Conserved strings in an Ising model with transverse fields on some sites on a graph of six sites and eight bonds

Each site has a spin ½ with Pauli matrices X, Y, Z, and a string is a product of these. Find the lowest eigenvalue E₀, and the next, of
  (a) H = Z₁Z₂ + 2Z₁Z₃ + Z₂Z₃ + Z₂Z₄ + 2Z₃Z₅ + Z₃Z₆ + Z₄Z₆ + Z₅Z₆ − 2X₁ − 2X₆
  (b) H = −4Z₁Z₂ − 4Z₁Z₃ − Z₂Z₃ − 4Z₂Z₄ − 4Z₃Z₅ − Z₃Z₆ − 4Z₄Z₆ − 4Z₅Z₆ − 2X₆
  (c) H = Z₁Z₂ + 2Z₁Z₃ + 2Z₂Z₃ + Z₂Z₄ + 2Z₃Z₅ + 2Z₃Z₆ + Z₄Z₆ + Z₅Z₆ − X₃ − X₄

Lower bounds are rounded down. Percentages come from the rounded numbers as printed.

(a) A sum Σ aP of mutually anticommuting strings squares to Σ a², so it is at least −√(Σ a²). Splitting the terms into such groups,
  −2X₁ + 2Z₁Z₃ ≥ −√(4 + 4) = −2√2
  −2X₆ + Z₃Z₆ ≥ −√(4 + 1) = −√5
  Z₁Z₂ + Z₂Z₃ + Z₂Z₄ + 2Z₃Z₅ + Z₄Z₆ + Z₅Z₆ ≥ −7 (term by term)
and E₀ ≥ −7 − 2√2 − √5 ≥ −12.0645.

The independent strings q₁ = Z₂Z₃, q₂ = Z₂Z₄ and q₃ = Z₃Z₅ commute with each other and with every term, so each can be set to ±1. Since Z₁Z₃ = q₁·Z₁Z₂, Z₄Z₆ = q₁q₂·Z₃Z₆, Z₅Z₆ = q₃·Z₃Z₆, Z₂Z₃ = q₁, Z₂Z₄ = q₂, Z₃Z₅ = q₃,
  H = q₁ + q₂ + 2q₃ + (1 + 2q₁)Z₁Z₂ − 2X₁ + (1 + q₁q₂ + q₃)Z₃Z₆ − 2X₆.
Here Z₁Z₂ and X₁ anticommute, and Z₃Z₆ and X₆ anticommute, while the two groups commute. In a sector both groups and their product are traceless, so each gives a square root with either sign.

Each row is a sector. Its lowest level is the constant, if any, minus the length of each vector of coefficients.
q₁ q₂ q₃ | constant | coefficients of Z₁Z₂, X₁ | coefficients of Z₃Z₆, X₆ | lowest level
+ + + | 4 | (3, −2) | (3, −2) | 4 − 2√13 ≈ −3.211
+ + − | 0 | (3, −2) | (1, −2) | −√5 − √13 ≈ −5.842
+ − + | 2 | (3, −2) | (1, −2) | 2 − √5 − √13 ≈ −3.842
+ − − | −2 | (3, −2) | (−1, −2) | −2 − √5 − √13 ≈ −7.842
− + + | 2 | (−1, −2) | (1, −2) | 2 − 2√5 ≈ −2.472
− + − | −2 | (−1, −2) | (−1, −2) | −2 − 2√5 ≈ −6.472
− − + | 0 | (−1, −2) | (3, −2) | −√5 − √13 ≈ −5.842
− − − | −4 | (−1, −2) | (1, −2) | −4 − 2√5 ≈ −8.472

Each choice of the q's and of the roots' signs holds two states. So E₀ = −4 − 2√5 ≈ −8.4721, with two states. The next level is −2 − √5 − √13, and the gap is 2 + √5 − √13 ≈ 0.6305. The first bound was 42% too low.

(b) Grouping the terms,
  −2X₆ − 4Z₄Z₆ ≥ −√(4 + 16) = −2√5
  −4Z₁Z₂ − 4Z₁Z₃ − Z₂Z₃ − 4Z₂Z₄ − 4Z₃Z₅ − Z₃Z₆ − 4Z₅Z₆ ≥ −22 (term by term)
and E₀ ≥ −22 − 2√5 ≥ −26.4722.

The independent strings q₁ = Z₁Z₂, q₂ = Z₁Z₃, q₃ = Z₂Z₄ and q₄ = Z₃Z₅ commute with each other and with every term, so each can be set to ±1. Since Z₄Z₆ = q₁q₂q₃·Z₃Z₆, Z₅Z₆ = q₄·Z₃Z₆, Z₁Z₂ = q₁, Z₁Z₃ = q₂, Z₂Z₃ = q₁q₂, Z₂Z₄ = q₃, Z₃Z₅ = q₄,
  H = −4q₁ − 4q₂ − q₁q₂ − 4q₃ − 4q₄ + (−1 − 4q₁q₂q₃ − 4q₄)Z₃Z₆ − 2X₆.
Here Z₃Z₆ and X₆ anticommute. In a sector their sum is traceless, and gives a square root with either sign.

q₁ q₂ q₃ q₄ | constant | coefficients of Z₃Z₆, X₆ | lowest level
+ + + + | −17 | (−9, −2) | −17 − √85 ≈ −26.220
+ + + − | −9 | (−1, −2) | −9 − √5 ≈ −11.236
+ + − + | −9 | (−1, −2) | −9 − √5 ≈ −11.236
+ + − − | −1 | (7, −2) | −1 − √53 ≈ −8.280
+ − + + | −7 | (−1, −2) | −7 − √5 ≈ −9.236
+ − + − | 1 | (7, −2) | 1 − √53 ≈ −6.280
+ − − + | 1 | (−9, −2) | 1 − √85 ≈ −8.220
+ − − − | 9 | (−1, −2) | 9 − √5 ≈ 6.764
− + + + | −7 | (−1, −2) | −7 − √5 ≈ −9.236
− + + − | 1 | (7, −2) | 1 − √53 ≈ −6.280
− + − + | 1 | (−9, −2) | 1 − √85 ≈ −8.220
− + − − | 9 | (−1, −2) | 9 − √5 ≈ 6.764
− − + + | −1 | (−9, −2) | −1 − √85 ≈ −10.220
− − + − | 7 | (−1, −2) | 7 − √5 ≈ 4.764
− − − + | 7 | (−1, −2) | 7 − √5 ≈ 4.764
− − − − | 15 | (7, −2) | 15 − √53 ≈ 7.720

Each choice of the q's and of the roots' signs holds two states. So E₀ = −17 − √85 ≈ −26.2195, with two states. The next level is −9 − √5, and the gap is 8 − √5 + √85 ≈ 14.9835. The first bound was 0.96% too low.

(c) Grouping the terms,
  −X₃ + 2Z₁Z₃ ≥ −√(1 + 4) = −√5
  −X₄ + Z₂Z₄ ≥ −√(1 + 1) = −√2
  Z₁Z₂ + 2Z₂Z₃ + 2Z₃Z₅ + 2Z₃Z₆ + Z₄Z₆ + Z₅Z₆ ≥ −9 (term by term)
and E₀ ≥ −9 − √2 − √5 ≥ −12.6503.

The independent strings q₁ = Z₁Z₂, q₂ = Z₁Z₅ and q₃ = Z₁Z₆ commute with each other and with every term, so each can be set to ±1. Since Z₂Z₃ = q₁·Z₁Z₃, Z₃Z₅ = q₂·Z₁Z₃, Z₃Z₆ = q₃·Z₁Z₃, Z₄Z₆ = q₁q₃·Z₂Z₄, Z₁Z₂ = q₁, Z₅Z₆ = q₂q₃,
  H = q₁ + q₂q₃ + (2 + 2q₁ + 2q₂ + 2q₃)Z₁Z₃ − X₃ + (1 + q₁q₃)Z₂Z₄ − X₄.
Here Z₁Z₃ and X₃ anticommute, and Z₂Z₄ and X₄ anticommute, while the two groups commute. In a sector both groups and their product are traceless, so each gives a square root with either sign.

q₁ q₂ q₃ | constant | coefficients of Z₁Z₃, X₃ | coefficients of Z₂Z₄, X₄ | lowest level
+ + + | 2 | (8, −1) | (2, −1) | 2 − √5 − √65 ≈ −8.298
+ + − | 0 | (4, −1) | (0, −1) | −1 − √17 ≈ −5.123
+ − + | 0 | (4, −1) | (2, −1) | −√5 − √17 ≈ −6.359
+ − − | 2 | (0, −1) | (0, −1) | 0
− + + | 0 | (4, −1) | (0, −1) | −1 − √17 ≈ −5.123
− + − | −2 | (0, −1) | (2, −1) | −3 − √5 ≈ −5.236
− − + | −2 | (0, −1) | (0, −1) | −4
− − − | 0 | (−4, −1) | (2, −1) | −√5 − √17 ≈ −6.359

Each choice of the q's and of the roots' signs holds two states. So E₀ = 2 − √5 − √65 ≈ −8.2983, with two states. The next level is −√5 − √17, and the gap is −2 − √17 + √65 ≈ 1.9392. The first bound was 52% too low.